24 + 1 unequal charges on the sphere S² with the Coulomb repulsion 1/r

25 classical particles lie on the unit sphere in ℝ³: 24 of kind A with charge q = 1 and 1 of kind B with charge q = 3. A pair at chord distance r has the energy qq′ times 1/r. Enclose the lowest total energy E₀.

Bounds are rounded outwards (lower ones down, upper ones up). Unless stated otherwise, gaps come from the printed bounds.

With t = x·y = 1 − r²/2, two unit charges have f(t) = 1/(2 − 2t)^(1/2). The zonal polynomials of S² are P₁ = t, P₂ = (3t² − 1)/2, P₃ = (5t³ − 3t)/2, P₄ = (35t⁴ − 30t² + 3)/8, … By the addition theorem, Σ_ij z_i z_j P_k(t_ij) ≥ 0 for any weights z.

First take z = q. Then any h = Σ c_k P_k ≤ f with c₁, c₂, … ≥ 0 gives E₀ ≥ [729c₀ − 33h(1)]/2, as Σq = 27 and Σq² = 33. That is the Delsarte–Yudin problem for M = 243/11 ≈ 22.091 equal particles. If their low multipoles vanished, a particle's partners would have Σ t^j = M⟨t^j⟩ − 1, with the uniform average ⟨t^j⟩, that is −1, 6.3636, −1, 3.4182, −1, 2.1558, … The best h of degree m touches f at the nodes t of their Gauss or Radau rule, with weights w, and proves 16.5 Σ w f. The table skips some m, and uses the unrounded t and w.
m | t (w) | f(t) | lower bound
1 | −0.047 (21.09) | 0.6909 | 240.4
2 | −1 (5.23), 0.267 (15.86) | 0.5000, 0.8259 | 259.2
3 | −0.603 (10.39), 0.492 (10.7) | 0.5586, 0.9921 | 270.9
4 | −1 (2.28), −0.339 (10.57), 0.590 (8.24) | 0.5000, 0.6111, 1.104 | 275.54
5 | −0.796 (5.57), −0.088 (9.06), 0.655 (6.46) | 0.5277, 0.6779, 1.203 | 278.08
7 | −0.911 (2.57), −0.523 (5.85), 0.090 (7.21), 0.687 (5.46) | 0.5116, 0.5730, 0.7412, 1.264 | 279.04

A single h touches f at the same t for all pairs, whatever their charges. Instead give pairs of the kinds a and b their own h_ab = c_ab + Σ G_k[a, b] P_k ≤ f. If the matrices G_k are positive semidefinite, each multipole term T_k = ½ Σ_ij q_i q_j G_k[a_i, a_j] P_k(t_ij) is nonnegative, and E is a constant plus Σ_pairs qq′(f − h_ab) + Σ T_k. A certificate of degree 4, checked in interval arithmetic, is
h_AA = 0.84965 + 0.5918 P₁ + 0.3656 P₂ + 0.1981 P₃ + 0.0745 P₄
h_AB = 0.83378 + 0.531 P₁ + 0.2882 P₂ + 0.1248 P₃ + 0.0338 P₄
The lone B has no pair of its own, and G_k[B, B] = 0.4765, 0.2272, 0.0787, 0.0154. The G_k pass an exact positivity test, with determinants 3.2×10⁻⁵, 5.1×10⁻⁶, 1.5×10⁻⁵, 4.9×10⁻⁶. The constant is qq′c_ab for each pair, less ½q² Σ_k G_k[a, a] for each particle:
E₀ ≥ 276 × 0.84965 + 72 × 0.83378 − 12 × 1.23 − 4.5 × 0.7978 = 276.18546.

Semidefinite programs give the best certificates. The middle columns are the dual optimum's nearest shell with at least 0.05 partners, as t (partners), and are uncertified.
degree | A around A | A around B | lower bound | seconds
1 | −0.03 (23) | −0.112 (24) | 240.5 | 0.04
2 | 0.29 (17.3) | 0.174 (18.12) | 259.4 | 0.07
4 | 0.62 (8.95) | 0.441 (10.24) | 276.22 | 0.1
6 | 0.72 (5.87) | 0.505 (8.45) | 280.187 | 0.2
8 | 0.737 (5.23) | 0.562 (6.71) | 280.739 | 0.2
13 | 0.739 (5.15) | 0.564 (6.66) | 280.765 | 0.3
22 | 0.739 (5.13) | 0.566 (6.6) | 280.770 | 0.7

The best of 800 numerical descents (point group Cs) has its nearest pairs in these ranges (up to four in a row).
pairs | t (partners) | energy of all such pairs
A around A | 0.78 to 0.62 (5.17), 0.43 to 0.38 (0.83), 0.32 to −0.18 (6.92), −0.25 to −0.7 (6.75) | 227.208
A around B | 0.61 to 0.5 (7), 0.04 to −0.02 (7), −0.37 (2), −0.56 (3) | 53.713
So 280.770 ≤ E₀ ≤ 280.921. Relative to the correlation energy (the 67.08 saved over random positions), the gap is 2.8% with a single h of degree 7, and with matrices 60% at degree 1, 32% at 2, 7.0% at 4, 1.1% at 6, 0.27% at 8, 0.23% at 13 and 0.23% at 22.

From unrounded values, the last gap comes from f − h on AA pairs (32%), T₈ (19%), T₇ (9%), T₄ (8%) and other terms, each no larger (32% in all). In the degree-22 certificate, the top eigenvectors of G₁, G₂, …, times the charges, weight a B 2.55, 2.12, 1.61, 1, 0.35, −0.39, −1.11 times as much as an A, against the charge ratio 3.